CO₂²¹⁺ as a right-angled triangle, lowest π state: a two-sided bound from Temple's inequality, with the next level bounded by Sturmians

An electron moves around these fixed nuclei, with positions (x, y, z) in bohr:
  1: charge 6 at (−0.165, −0.231, 0)
  2: charge 8 at (0.235, −0.231, 0)
  3: charge 8 at (−0.165, 0.329, 0)
E is the lowest level that is odd in z. In atomic units, without the constant repulsion between the nuclei, H = −∇²/2 + V, where V is the sum over the nuclei of −(charge)/(distance from the nucleus). The lowest such state is χ = z times a positive function, as it has no nodes beyond those that its symmetry forces. Since ∇²χ = 0, ∇²(χf) = χΔf, where Δf = ∇²f + 2∇χ·∇f/χ.
A variational calculation with many Gaussians gives E ≈ −32.189 (computed). It guides the search, but the proof does not rely on it. The task is to bound E from both sides, without a basis set. Proved bounds are rounded outwards at each step, and the window comes from the printed bounds.

Let E₁ be the next level among states that are odd in z, as the lowest one is. On these states (H − E)(H − E₁) ≥ 0, as no level lies between. For a trial state with mean ⟨H⟩ < E₁ and variance σ² = ⟨H²⟩ − ⟨H⟩², that gives
  ⟨H⟩ − σ²/(E₁ − ⟨H⟩) ≤ E ≤ ⟨H⟩ (Temple's inequality).
E₁ may be replaced by a proved lower bound that is still above ⟨H⟩, but not by a variational estimate, which is too high. So first bound E₁ from below.

Let T = (k² − ∇²)/2. By the Birman–Schwinger principle, H has as many levels below −k²/2 as −kT⁻¹V has eigenvalues above k. For one nucleus of charge Z, that operator's eigenvalues are Z/n, and its eigenfunctions are the Sturmians of shell n, which are hydrogen-like orbitals that all have the exponent k. Keep the shells n ≤ N on each nucleus, and raise its other eigenvalues to Z/(N + 1). In the inner product ⟨f|T|g⟩, that gives
  −kT⁻¹V ≤ C + F,
where the number C is the sum of Z/(N + 1) over the nuclei, and F is the sum of Z(1/n − 1/(N + 1)) times the projection on each shell that is kept. F has finite rank, so its eigenvalues are those of a small matrix of the Sturmians' overlaps. These are polynomials times exponentials, such as (1 + kR) exp(−kR) for two 1s Sturmians a distance R apart. If C plus F's second largest eigenvalue on these states is at most k, then E₁ ≥ −k²/2. Each step tries one more shell on each group of nuclei, up to N = 3, and keeps the best if it gains enough. Here are the smallest such k, rounded up, as shells are added, where N is listed for the groups of nuclei {1}, {2} and {3}:
  N | size of the matrix | C | k | F's two largest eigenvalues | −k²/2, rounded down
  2, 2, 2 | 3 | 7.333 | 8.62 | 1.579, 1.283 | −37.2
  3, 2, 2 | 6 | 6.833 | 8.2 | 1.976, 1.360 | −33.7
  2, 3, 2 | 6 | 6.667 | 8.1 | 2.212, 1.425 | −32.9 (kept)
  2, 2, 3 | 6 | 6.667 | 8.24 | 2.077, 1.572 | −34.0
  3, 3, 2 | 9 | 6.167 | 7.76 | 2.616, 1.583 | −30.2 (kept)
  2, 3, 3 | 9 | 6.000 | 7.93 | 2.430, 1.921 | −31.5
  3, 3, 3 | 12 | 5.500 | 7.52 | 2.907, 2.019 | −28.3 (kept)
At k = 7.52, the condition was verified in interval arithmetic, which proves E₁ ≥ −28.3.

Terms that are alike share a coefficient, and are written as sums:
  Σ is over all the nuclei
  Σ_A is over nucleus 1
  Σ_B is over nucleus 2
  Σ_C is over nucleus 3
  Σ_K is over the pair (1, 2), 0.40 apart
  Σ_L is over the pair (1, 3), 0.56 apart
  Σ_M is over the pair (2, 3), 0.69 apart
  Σ_T is over the triple (1, 2, 3)
Inside a sum, a, b and d are the electron's distances from the first, second and third nucleus. So |∇a| = 1 and Δa = 4/a, and c = ∇a·∇b is the cosine of the angle between the directions to the two nuclei. Also r² = x² + y² + z².

Now take ψ = χP, with P a combination of Slater-like functions, so that Hψ = χ(VP − ΔP/2). The variance is the mean square of Hψ/ψ − ⟨H⟩, the deviation of the local energy. The tables of regions show where that is large, but do not steer the search. Each round scans a fixed list of functions, with exponents and constants sized from the variational calculation, skipping any that are nearly combinations of those in use. Of the candidates that do not raise ⟨H⟩ too far, it keeps the one that gives the least σ². The others shown are sampled afterwards, favouring a low σ² or ⟨H⟩ but leaving out near-ties with the one kept. These rounds are only computed, and the last state is then treated rigorously.

Using the computed E, draw an exponent at random near 0.9√(−2E), and round it. Start with equal orbitals on all the nuclei, P = Σ(exp(−6.8a)).
Then ⟨H⟩ ≈ −30.69 and σ² ≈ 74. Temple's correction is about 74/2.4 ≈ 31.

Round 1. The variance comes from these regions:
  region | probability | share of σ² | mean deviation there
  within 0.1 of nucleus 1 | under 0.5% | 16% | 50
  within 0.1 of nucleus 2 | under 0.5% | 8% | 38
  within 0.1 of nucleus 3 | under 0.5% | 12% | 50
  in between | 81% | 62% | within ±0.5
  over 0.5 from every nucleus | 19% | 2% | −1.5
Some of the candidates have these Laplacians:
  f = Σ_A(a exp(−6.8a)), Δf = Σ_A((4/a − 40.8 + 46.24a) exp(−6.8a)).
  f = Σ_C(exp(−6.8a)), Δf = Σ_C((46.24 − 27.2/a) exp(−6.8a)).
  f = Σ_L(ab exp(−5a − 5b)), Δf = Σ_L((4a/b + 4b/a − 10a(3 + c) − 10b(3 + c) + 2c + 50ab(1 + c)) exp(−5a − 5b)).
  f = Σ_M(ab exp(−5a − 5b)), Δf = Σ_M((4a/b + 4b/a − 10a(3 + c) − 10b(3 + c) + 2c + 50ab(1 + c)) exp(−5a − 5b)).
With the coefficients that minimize σ² for each of the 90 candidates, the results include:
  function | its coefficient | ⟨H⟩ | σ²
  Σ_A(a exp(−6.8a)) | 5.6 | −30.782 | 26.5
  Σ_T(exp(−2.3a − 2.3b − 2.3d)) | 17 | −32.089 | 2.27
  Σ_C(exp(−6.8a)) | −0.41 | −30.860 | 70.9
  Σ_L(ab exp(−5a − 5b)) | 86 | −31.344 | 15.4
  Σ_M(ab exp(−5a − 5b)) | 120 | −31.694 | 13.3
Keep Σ_T(exp(−2.3a − 2.3b − 2.3d)). Rounded, P = Σ(exp(−6.8a)) + 17 Σ_T(exp(−2.3a − 2.3b − 2.3d)).
Then ⟨H⟩ ≈ −32.09 and σ² ≈ 2.3. Temple's correction is about 2.3/3.8 ≈ 0.61.

Round 2. The variance comes from these regions:
  region | probability | share of σ² | mean deviation there
  within 0.1 of nucleus 1 | under 0.5% | 11% | 10
  within 0.1 of nucleus 2 | under 0.5% | 2% | −6
  within 0.1 of nucleus 3 | under 0.5% | 1% | 4
  in between | 78% | 76% | −0.3
  over 0.5 from every nucleus | 22% | 10% | 0.8
Some of the candidates have these Laplacians:
  f = Σ_A(a³ exp(−6.8a)), Δf = Σ_A((18a − 68a² + 46.24a³) exp(−6.8a)).
  f = y² exp(−10√(0.1 + r²)), Δf = (2 + 100r²y²/(0.1 + r²) + 10r²y²/((0.1 + r²)√(0.1 + r²)) − 90y²/√(0.1 + r²)) exp(−10√(0.1 + r²)).
  f = Σ_K(exp(−1.36a − 5.44b)), Δf = Σ_K((−5.44/a − 21.76/b + 1.8496(17 + 8c)) exp(−1.36a − 5.44b)).
  f = Σ_K(ab exp(−3.4a − 3.4b)), Δf = Σ_K((4a/b + 4b/a − 6.8a(3 + c) − 6.8b(3 + c) + 2c + 23.12ab(1 + c)) exp(−3.4a − 3.4b)).
  f = Σ_B(exp(−6.8a)), Δf = Σ_B((46.24 − 27.2/a) exp(−6.8a)).
With the coefficients that minimize σ² for each of the 89 candidates, the results include:
  function | its coefficient | ⟨H⟩ | σ²
  Σ_A(a³ exp(−6.8a)) | −1.6 | −32.098 | 2.18
  y² exp(−10√(0.1 + r²)) | 64 | −32.093 | 2.01
  Σ_K(exp(−1.36a − 5.44b)) | 2.6 | −32.161 | 0.792
  Σ_K(ab exp(−3.4a − 3.4b)) | −1.3 | −32.092 | 2.22
  Σ_B(exp(−6.8a)) | 1.1 | −32.147 | 1.32
Keep Σ_K(exp(−1.36a − 5.44b)). Rounded, P = Σ(exp(−6.8a)) + 20 Σ_T(exp(−2.3a − 2.3b − 2.3d)) + 2.6 Σ_K(exp(−1.36a − 5.44b)).
Then ⟨H⟩ ≈ −32.16 and σ² ≈ 0.80. Temple's correction is about 0.80/3.9 ≈ 0.21.

Round 3. The variance comes from these regions:
  region | probability | share of σ² | mean deviation there
  within 0.1 of nucleus 1 | under 0.5% | 5% | 4.1
  within 0.1 of nucleus 2 | under 0.5% | 9% | 5
  over 0.5 from every nucleus | 22% | 29% | 0.8
  elsewhere | 78% | 57% | −0.2
Some of the candidates have these Laplacians:
  f = z² exp(−10√(0.1 + r²)), Δf = (6 + 100r²z²/(0.1 + r²) + 10r²z²/((0.1 + r²)√(0.1 + r²)) − 90z²/√(0.1 + r²)) exp(−10√(0.1 + r²)).
  f = Σ_K((a − b)² exp(−3.4a − 3.4b)), Δf = Σ_K((8(a − b)/a − 13.6(a − b)²/a − 8(a − b)/b − 13.6(a − b)²/b + 4(1 − c) + 23.12(1 + c)(a − b)²) exp(−3.4a − 3.4b)).
  f = r² exp(−6.8√(0.5 + r²)), Δf = (10 + 46.24r⁴/(0.5 + r²) + 6.8r⁴/((0.5 + r²)√(0.5 + r²)) − 61.2r²/√(0.5 + r²)) exp(−6.8√(0.5 + r²)).
  f = exp(−6.8√(0.1 + r²)), Δf = (46.24r²/(0.1 + r²) + 6.8r²/((0.1 + r²)√(0.1 + r²)) − 34/√(0.1 + r²)) exp(−6.8√(0.1 + r²)).
  f = Σ_C(exp(−10a)), Δf = Σ_C((100 − 40/a) exp(−10a)).
  f = Σ_M(exp(−5a − 5b)), Δf = Σ_M((−20/a − 20/b + 50 + 50c) exp(−5a − 5b)).
With the coefficients that minimize σ² for each of the 88 candidates, the results include:
  function | its coefficient | ⟨H⟩ | σ²
  z² exp(−10√(0.1 + r²)) | −8.4 | −32.162 | 0.783
  Σ_K((a − b)² exp(−3.4a − 3.4b)) | −5.3 | −32.166 | 0.614
  r² exp(−6.8√(0.5 + r²)) | −17 | −32.176 | 0.575
  exp(−6.8√(0.1 + r²)) | −2.1 | −32.161 | 0.751
  Σ_C(exp(−10a)) | 0.24 | −32.163 | 0.750
  Σ_M(exp(−5a − 5b)) | 2.4 | −32.165 | 0.762
Keep r² exp(−6.8√(0.5 + r²)). Rounded, P = Σ(exp(−6.8a)) + 20 Σ_T(exp(−2.3a − 2.3b − 2.3d)) + 2.6 Σ_K(exp(−1.36a − 5.44b)) − 17r² exp(−6.8√(0.5 + r²)).
Then ⟨H⟩ ≈ −32.18 and σ² ≈ 0.58. Temple's correction is about 0.58/3.9 ≈ 0.15.

Round 4. The variance comes from these regions:
  region | probability | share of σ² | mean deviation there
  within 0.1 of nucleus 1 | under 0.5% | 8% | 4
  within 0.1 of nucleus 2 | under 0.5% | 14% | 5
  within 0.1 of nucleus 3 | under 0.5% | 1% | 0.1
  in between | 80% | 71% | −0.1
  over 0.5 from every nucleus | 20% | 6% | 0.22
Some of the candidates have these Laplacians:
  f = y² exp(−6.8√(0.1 + r²))/(0.1 + r²), Δf = (2/(0.1 + r²) − 61.2y²/((0.1 + r²)√(0.1 + r²)) − 18y²/(0.1 + r²)² + 46.24r²y²/(0.1 + r²)² + 34r²y²/((0.1 + r²)²√(0.1 + r²)) + 8r²y²/(0.1 + r²)³) exp(−6.8√(0.1 + r²)).
  f = Σ_M((b² − a²) exp(−10b)), Δf = Σ_M((40a²/b − 80b − 100a² + 40ac + 100b²) exp(−10b)).
  f = Σ_L(exp(−1.36a − 5.44b)), Δf = Σ_L((−5.44/a − 21.76/b + 1.8496(17 + 8c)) exp(−1.36a − 5.44b)).
  f = Σ_K(exp(−10a − 10b)), Δf = Σ_K((−40/a − 40/b + 200 + 200c) exp(−10a − 10b)).
With the coefficients that minimize σ² for each of the 87 candidates, the results include:
  function | its coefficient | ⟨H⟩ | σ²
  Σ_C(exp(−6.8a)) | 0.59 | −32.181 | 0.435
  y² exp(−6.8√(0.1 + r²))/(0.1 + r²) | 3.3 | −32.180 | 0.405
  y² exp(−10√(0.1 + r²)) | 75 | −32.181 | 0.380
  Σ_M((b² − a²) exp(−10b)) | −0.21 | −32.176 | 0.565
  Σ_L(exp(−1.36a − 5.44b)) | 1.3 | −32.181 | 0.405
  Σ_M(exp(−5a − 5b)) | no gain (meaning under about 1%)
  Σ_K(exp(−10a − 10b)) | −3.2 | −32.176 | 0.542
Keep y² exp(−10√(0.1 + r²)). Rounded, P = Σ(exp(−6.8a)) + 22 Σ_T(exp(−2.3a − 2.3b − 2.3d)) + 2.7 Σ_K(exp(−1.36a − 5.44b)) − 20r² exp(−6.8√(0.5 + r²)) + 80y² exp(−10√(0.1 + r²)).
Then ⟨H⟩ ≈ −32.180 and σ² ≈ 0.38. Temple's correction is about 0.38/3.9 ≈ 0.097.

Round 5. The variance comes from these regions:
  region | probability | share of σ² | mean deviation there
  within 0.1 of nucleus 1 | under 0.5% | 6% | 3.0
  within 0.1 of nucleus 2 | under 0.5% | 9% | 3.4
  within 0.1 of nucleus 3 | under 0.5% | 2% | −3.2
  in between | 80% | 73% | within ±0.05
  over 0.5 from every nucleus | 20% | 10% | 0.13
Some of the candidates have these Laplacians:
  f = Σ_M((a − b)² exp(−3.4a − 3.4b)), Δf = Σ_M((8(a − b)/a − 13.6(a − b)²/a − 8(a − b)/b − 13.6(a − b)²/b + 4(1 − c) + 23.12(1 + c)(a − b)²) exp(−3.4a − 3.4b)).
  f = Σ_M(exp(−3.4a − 3.4b)), Δf = Σ_M((−13.6/a − 13.6/b + 23.12(1 + c)) exp(−3.4a − 3.4b)).
  f = Σ_L((a + b)² exp(−3.4a − 3.4b)), Δf = Σ_L((8(a + b)/a − 13.6(a + b)²/a + 8(a + b)/b − 13.6(a + b)²/b + 4(1 + c) − 27.2(1 + c)(a + b) + 23.12(1 + c)(a + b)²) exp(−3.4a − 3.4b)).
  f = Σ_L(exp(−3.4a − 3.4b)), Δf = Σ_L((−13.6/a − 13.6/b + 23.12(1 + c)) exp(−3.4a − 3.4b)).
With the coefficients that minimize σ² for each of the 86 candidates, the results include:
  function | its coefficient | ⟨H⟩ | σ²
  Σ_M((a − b)² exp(−3.4a − 3.4b)) | 10 | −32.1838 | 0.269
  Σ_M(exp(−3.4a − 3.4b)) | 1.6 | −32.1826 | 0.332
  Σ_L((a + b)² exp(−3.4a − 3.4b)) | no gain
  Σ_L(exp(−1.36a − 5.44b)) | 1.1 | −32.1836 | 0.262
  Σ_L(exp(−3.4a − 3.4b)) | no gain
  Σ_C(exp(−6.8a)) | 0.53 | −32.1840 | 0.276
Keep Σ_L(exp(−1.36a − 5.44b)). Rounded, P = Σ(exp(−6.8a)) + 26 Σ_T(exp(−2.3a − 2.3b − 2.3d)) + 3.5 Σ_K(exp(−1.36a − 5.44b)) − 20r² exp(−6.8√(0.5 + r²)) + 80y² exp(−10√(0.1 + r²)) + Σ_L(exp(−1.36a − 5.44b)).
Then ⟨H⟩ ≈ −32.184 and σ² ≈ 0.27. Temple's correction is about 0.27/3.9 ≈ 0.069.
One more round still finds a gain, but only five rounds were planned, so stop here.

For the last state kept, integration with interval arithmetic on boxes, with separate bounds at the nuclei and far away, gives −32.1890 ≤ ⟨H⟩ ≤ −32.1782 and σ² ≤ 0.275. Temple's correction is at most 0.275/3.87 ≤ 0.0711, which proves −32.2601 ≤ E ≤ −32.1782, a window of 0.082.